¹⁰B in the p3/2–p1/2 shell model with a Gaussian force, spin 0

¹⁰B is modelled as three protons and three neutrons outside an inert ⁴He core, in the finite basis of the orbits 0p3/2 and 0p1/2 at ε = 0 and 3 MeV. They interact only through the force v exp(−r₁₂²/b²), for oscillator orbitals of length b, with v = −36, −24, 12 and 60 MeV in triplet-even, singlet-even, triplet-odd and singlet-odd states. Bound E, the lowest of the 11 levels with spin I = 0.

Bounds are rounded outwards (lower ones down, upper ones up). Gaps come from the printed numbers.

Diagonal elements of the interaction V, in MeV:
p3/2–p3/2, J = 0…3: −2.48, −0.43, −0.34, −3.85
p3/2–p1/2, J = 1, 2: −3.51, −3.85 (T = 0) and 0.77, −1.45 (T = 1)
p1/2–p1/2, J = 0, 1: −0.86, −2.22
Between J = 0 pairs in p3/2, p1/2, V ≈ [−2.48, −2.30; −2.30, −0.86].

Average over all determinants of protons (p3/2)³, neutrons (p3/2)³. Pair counts times means of the unrounded V, isospin 0 then 1, are 5.625·(−2.823) + 9.375·(−0.699) for p3/2–p3/2. With Σε = 0, this centroid, taken without regard to spin, is −22.43.

H is the sum over 15 pairs of V + (ε₁ + ε₂)/5, whose lowest eigenvalues, with their (J, T), are at least −5.770 (1, 0), −3.850 (3, 0), −3.766 (0, 1) and −3.250 (2, 0). So E ≥ 15·(−5.770) ≥ −86.55. By Yang's bound one pair state holds at most 6·8/(2·12) = 2 pairs, so filling the multiplets gives E ≥ 6·(−5.770) + 9·(−3.850) ≥ −69.27.

Minimizing ⟨H⟩ over two-body density matrices that obey necessary conditions gives a lower bound. Coupled to good angular momentum, the matrix has 15 entries, with ⟨I²⟩ = 0. D, Q and G require ⟨O†O⟩ ≥ 0 for O = aa, a†a† and a†a, and T1 and T2 require ⟨O†O + OO†⟩ ≥ 0 for a†a†a† and a†a†a, in blocks labelled by the rank and isospin of O. Where a row's optimum clearly violates a block not yet imposed, one is named.
conditions | blocks, largest size | E ≥ | gap | violated eigenvalue | time
D | 6, 3 | −78.20 | 792% | G(0, 1): −2.1 | 10 ms
DQ | 12, 3 | −75.08 | 742% | G(0, 1): −2.0 | 20 ms
DG | 14, 4 | −36.16 | 120% | T2(3/2, 1/2): −0.24 | 30 ms
DQG | 20, 4 | −36.16 | 120% | T2(3/2, 1/2): −0.24 | 40 ms
+T1 | 27, 5 | −31.26 | 41% | T2(3/2, 1/2): −0.014 | 50 ms
+T2 | 36, 17 | −31.18 | 40% | – | 80 ms
From above, diagonalization (84 states, 40 ms) gives −28.68. So −31.18 ≤ E ≤ −28.68 MeV, with the lower bound from the +T2 row, whose own certificate isn't printed. Gaps to that upper bound are shares of 6.25 MeV, the trial state's gain below the centroid.

In the trial state, the DQG certificate's squares make up its gap of 7.48 MeV (G 100%). Of its 8 G blocks, these matter most. Listed, from unrounded values, are the lowest eigenvalue at the DQ optimum, the MeV lost if the block is dropped, its squares' value in the trial state, and the main transitions in its leading square (where that is well determined).
block | eigenvalue | loss | value | transitions
(0, 1) | −2.00 | 11 | 2.63 | 64% p3/2→p3/2, 36% p1/2→p1/2
(1, 1) | −1.10 | 4.6 | 4.27 | 42% p1/2→p3/2, 35% p3/2→p3/2, 19% p3/2→p1/2
(1, 0) | −1.03 | 2.9 | 0.04 | –
(2, 1) | −1.33 | 0.21 | 0.53 | 47% p1/2→p3/2, 45% p3/2→p3/2, 8% p3/2→p1/2

The orbits' occupations (uncertified), and the number of pairs in the fullest J = 0 isotriplet:
optimum | p3/2 | p1/2 | pairs
DQ | 4.00 | 2.00 | <0.001
DQG | 4.63 | 1.37 | 1.64
+T1 | 5.21 | 0.79 | 1.62
+T2 | 5.21 | 0.79 | 1.79
diagonalization | 5.18 | 0.82 | 2.30

The lowest level of each of these spins, with the same H, has these two lower bounds and upper bound:
I | DQG | +T2 | E ≤
0 | −36.16 | −31.18 | −28.68
1 | −35.86 | −31.60 | −29.50
2 | −34.95 | −31.05 | −28.00
3 | −33.49 | −29.49 | −29.31
4 | −31.47 | −26.36 | −26.02
5 | −28.30 | −22.10 | −22.09
These figures can't order I = 0 or 2 against I = 1. Above the I = 1 level, I = 3 lies at 0.01 to 2.29, I = 4 lies at 3.14 to 5.58 and I = 5 lies at 7.40 to 9.51 MeV.